Ground-state bootstrap of three coupled Kerr oscillators with two-photon driving

Bosonic modes a, b and c have, with no cut-off on the number of quanta,
  H = a†²a² − a†a − 0.5(a†² + a²) + b†²b² − b†b − 0.5(b†² + b²) + c†²c² − c†c − 0.5(c†² + c²) − (a†b + b†a) − (b†c + c†b) − (a†c + c†a).
Bound its lowest eigenvalue E₀ on both sides.

Bounds, including derived ones, are rounded outwards (lower ones down, upper ones up). Widths and growth factors come from the printed numbers.

Means are taken in a ground state, averaged over (a, b, c) → (−a, −b, −c), (b, c) → (c, b), (a, b) → (b, a) and complex conjugation, so they are real. The equations of motion are
  [a, H] = 2a†a² − a† − a − b − c
  [b, H] = 2b†b² − a − b† − b − c
  [c, H] = 2c†c² − a − b − c† − c
Stationarity, ⟨[O, H]⟩ = 0, gives
  O = a²: 4⟨a†a³⟩ − 2⟨a†a⟩ − 2⟨ab⟩ − 2⟨ac⟩ − 1 = 0
  O = ab: 2⟨a†a²b⟩ + 2⟨b†ab²⟩ − ⟨a²⟩ − 2⟨ab⟩ − 2⟨b†a⟩ − ⟨ac⟩ − ⟨b²⟩ − ⟨bc⟩ = 0
  O = b²: 4⟨b†b³⟩ − 2⟨ab⟩ − 2⟨b†b⟩ − 2⟨bc⟩ − 1 = 0
  O = c²: 4⟨c†c³⟩ − 2⟨ac⟩ − 2⟨bc⟩ − 2⟨c†c⟩ − 1 = 0
No operator lowers the ground energy, so ⟨O†[H, O]⟩ ≥ 0:
  O = a: −2⟨a†²a²⟩ + ⟨a²⟩ + ⟨a†a⟩ + ⟨b†a⟩ + ⟨c†a⟩ ≥ 0
  O = a†: 2⟨a†²a²⟩ − ⟨a²⟩ + 3⟨a†a⟩ − ⟨b†a⟩ − ⟨c†a⟩ − 1 ≥ 0
  O = a†a: 2⟨a²⟩ + ⟨b†a⟩ + ⟨c†a⟩ ≥ 0
  O = a†b: 2⟨a†²b†a²b⟩ − 2⟨a†b†²ab²⟩ + ⟨a†b†a²⟩ − ⟨b†a²b⟩ + ⟨a†ab²⟩ + 4⟨a†b†ab⟩ + ⟨a†c†ab⟩ − ⟨b†²ab⟩ − ⟨b†c†ab⟩ − 2⟨b†²b²⟩ + ⟨b†a⟩ + ⟨b²⟩ + ⟨c†b⟩ ≥ 0

By themselves, squares O†O with O above degree 2 add nothing, since their leading terms can't cancel. They count in the rows that impose both ⟨O†O⟩ ≥ 0 and ⟨O†[H, O]⟩ ≥ 0. The table has the least and greatest ⟨H⟩ that the constraints allow, for all O up to a degree, from exactly checked semidefinite duals. The width between them is relative to 1.27, the best upper bound's gain over the best coherent state, whose energy is about −12.

constraints | free moments | lower | upper | width | seconds
squares only | 20 | −13.41 | none | — | 0.09
both, degree 2 | 33 | −13.40 | −1.81 | 9.1 | 0.2
both, degree 3 | 105 | −13.290 | −11.23 | 1.6 | 4
both, degree 4 | 254 | −13.26993 | −13.227 | 0.034 | 92

A trial state with 18 oscillator states a mode gives E₀ ≤ −13.26957. With constraints left out at degree 3, each bound's distance from the opposite end of the best interval, [−13.26993, −13.26957], grows by the factor in brackets:

restriction | lower | upper
O above degree 2 only annihilates | −13.368 (×4.8) | −2.71 (×5.2)
O above degree 2 has at most one creation operator | −13.335 (×3.2) | −3.92 (×4.6)
no O above degree 2 mixes modes | −13.358 (×4.3) | −3.08 (×5.0)
⟨O†[H, O]⟩ ≥ 0 only to degree 2, stationarity kept | −13.305 (×1.7) | −4.29 (×4.4)
⟨O†O⟩ only to degree 2 | −13.342 (×3.5) | −6.66 (×3.2)

With ⟨H⟩ at most the trial state's energy, the constraints bound other means, beside uncertified values.

mean of | certified at degree 3 | an optimum with squares only
a†a | [2.198, 2.219] | 2.22
a†²a² | [3.861, 3.945] | 3.88
a†² + a² | [3.616, 3.679] | 3.65
a†b + b†a | [4.275, 4.318] | 4.31
a†b† + ab | [4.008, 4.084] | 4.06
a†b†ab | [4.672, 4.765] | 4.74

The best coherent state, rounded to a = 1.4, b = 1.4 and c = 1.4, gives E₀ ≤ −11.995. The ratio ⟨a†²a²⟩/⟨a†a⟩² is in [0.784, 0.817], so the number distribution is narrower than Poisson's. The covariance of a†a and b†b is negative, in [−0.26, −0.06].